A band-filling lower bound for the infinite-U Hubbard model on the square lattice at n = 3/4

Spin-½ electrons move on an infinite two-dimensional lattice, and the operators c are projected so that no site is doubly occupied. The bond vectors, in the lattice basis, are (1,0), (0,1). Each site has four bonds.

  H = −Σ_bonds t T_ij,

with T_ij = Σ_σ (c†_iσ c_jσ + h.c.) and n_i = n_i↑ + n_i↓. Here t = 1. There are n = 3/4 electrons per site, and e is the ground-state energy per site. How well does Pauli's principle for the projected operators bound e?

Bounds are rounded outwards (lower ones down, upper ones up), and a tiny safety margin can shift even round values. Gaps and percentages come from the printed numbers.

All sites are equivalent, so a ground state averaged over lattice symmetries and spin rotations has ⟨n_iσ⟩ = 3/8. The projected operators obey {c_iσ, c†_jσ} = δ_ij (1 − n_i,−σ), so a level ε of the hopping matrix holds at most 5/8 of an electron of each spin. For any μ,
  e ≥ 0.75μ + 2 avg f(ε), with f = min(0, τ) and τ = (5/8)(ε − μ),
where avg is the mean over the levels.

The band is ε = −2 cos k₁ − 2 cos k₂. Let w sum the products of t over the walks of j steps from the origin to each site. By j:
    1: 1 on (−1,0), (0,−1), (0,1), (1,0). Σw² = 4.
    2: 4 on (0,0); 2 on (−1,−1), (−1,1), (1,−1), (1,1); 1 on (−2,0), (0,−2), (0,2), (2,0). Σw² = 36.
    3: 9 on (−1,0), (0,−1), (0,1), (1,0); 3 on (−2,−1), (−2,1), (−1,−2), (−1,2), (1,−2), (1,2), (2,−1), (2,1); 1 on (−3,0), (0,−3), (0,3), (3,0). Σw² = 400.
    4: 36 on (0,0); 24 on 4 sites; 16 on 4 sites; 6 on 4 sites; 4 on 8 sites; 1 on 4 sites. Σw² = 4900.
    5: 100 on 4 sites; 50 on 8 sites; 25 on 4 sites; 10 on 8 sites; 5 on 8 sites; 1 on 4 sites. Σw² = 63504.
    6: 400 on (0,0); 300 on 4 sites; 225 on 4 sites; 120 on 4 sites; 90 on 8 sites; 36 on 4 sites; 20 on 4 sites; 15 on 8 sites; 6 on 8 sites; 1 on 4 sites. Σw² = 853776.
The moment M_j = avg ε^j is (−1)^j w at the start, and M_2j = Σw². So M_2 = 4, M_4 = 36, M_6 = 400 and M_8 = 4900, and odd ones vanish.

A site's |t| add up to 4, so x = ε/4 lies in [−1, 1], and any polynomial p(x) ≤ f there gives a bound. It suffices that p ≤ 0 and p ≤ τ, which exact root isolation confirms. The mean of x^j is M_j/4^j, shown rounded where it is long.
  μ = 0.4: τ = 0.625ε − 0.25, p = −1.225x² + 1.495x − 0.457, and 0.3 + 2(−0.457 − 1.225 × 0.25) gives e ≥ −1.2265.
  μ = 0.4: τ = 0.625ε − 0.25, p = 0.804x⁴ − 0.225x³ − 1.809x² + 1.6x − 0.371, and 0.3 + 2(−0.371 − 1.809 × 0.25 + 0.804 × 0.14063) gives e ≥ −1.1204.
  μ = 0.4: τ = 0.625ε − 0.25, p = −1.507x⁶ + 0.655x⁵ + 2.796x⁴ − 0.946x³ − 2.443x² + 1.738x − 0.317, and 0.3 + 2(−0.317 − 2.443 × 0.25 + 2.796 × 0.14063 − 1.507 × 25/256) gives e ≥ −1.0635.
For the last, with each entry rounded from its exact value:
ε | τ | f | p
−4 | −2.750 | −2.750 | −2.918
−3 | −2.125 | −2.125 | −2.135
−2 | −1.500 | −1.500 | −1.548
−1 | −0.875 | −0.875 | −0.879
0 | −0.250 | −0.250 | −0.317
1 | 0.375 | 0 | −0.039
2 | 1.000 | 0 | −0.005
3 | 1.625 | 0 | −0.015
4 | 2.250 | 0 | −0.024

Upper bounds come from trial states. Uncorrelated sites, filled at random, have energy 0. A Fermi sea with one fixed spin direction on each site (a net spin of 0.38 per site) gives e ≤ −0.6563. Separate strips holding 7/8 of the bonds, in matrix-product states of bond dimension 50, give e ≤ −0.6072. A gap is the distance from a lower bound to −0.6563, relative to the energy 0.6563 gained over the uncorrelated sites.

Higher degrees use longer walks:
highest degree allowed | μ | lower bound | gap | seconds
2 | 0.4 | −1.2265 | 87% | 0.1
4 | 0.4 | −1.1204 | 71% | <0.1
6 | 0.4 | −1.0635 | 62% | <0.1
8 | 0.41 | −1.0410 | 59% | 0.1
12 | 0.55 | −1.0160 | 55% | 0.1
16 | 0.49 | −1.0051 | 53% | 0.2
24 | 0.45 | −0.9970 | 52% | 0.4

Without the projection, the degree-24 bound on the free band is −1.5699, a gap of 139%. The table's last row closes 63% of that.

Anderson's bound instead spreads one cell of H − μN over equivalent terms of an operator h on the sites 00 01 02 10 11 12, numbered from 1, and takes its lowest level over all particle numbers. Sites are named by position, so 10 is the site at (1,0). The best weights, at μ = 2.11, round to
  h = −1.17(T_12 + T_23 + T_45 + T_56)/4 − 0.35(T_14 + T_36)/2 − 0.48 T_25 − 0.86(n_1 + n_3 + n_4 + n_6)/4 − 1.25(n_2 + n_5)/2.
With 0, 1, 2, … electrons the lowest levels are about 0.00, −1.29, −1.98, −2.29, −2.434, −2.434, −2.11. The proved minimum gives e ≥ −2.4345 + 2.11 × 0.75 = −0.8520. A separate certificate, not shown, has less rounded coefficients, and its own minimum over all particle numbers gives −0.8518.
Below, n varies, and new upper bounds are from mean-field states.
n | no projection | degree 24 | cluster | upper bound
1/8 | −0.4547 | −0.4517 | −0.5001 | −0.4080
1/4 | −0.8205 | −0.7964 | −0.8906 | −0.6563
1/2 | −1.3207 | −1.1330 | −1.1637 | −0.8105
3/4 | −1.5699 | −0.9970 | −0.8518 | −0.6563
7/8 | −1.6222 | −0.6941 | −0.5001 | −0.4080
The cluster beats the degree-24 bound at n = 3/4 and 7/8.

Result: −0.8518 ≤ e ≤ −0.6563, a gap of 30%. The lower bound comes from the separate certificate for the cluster.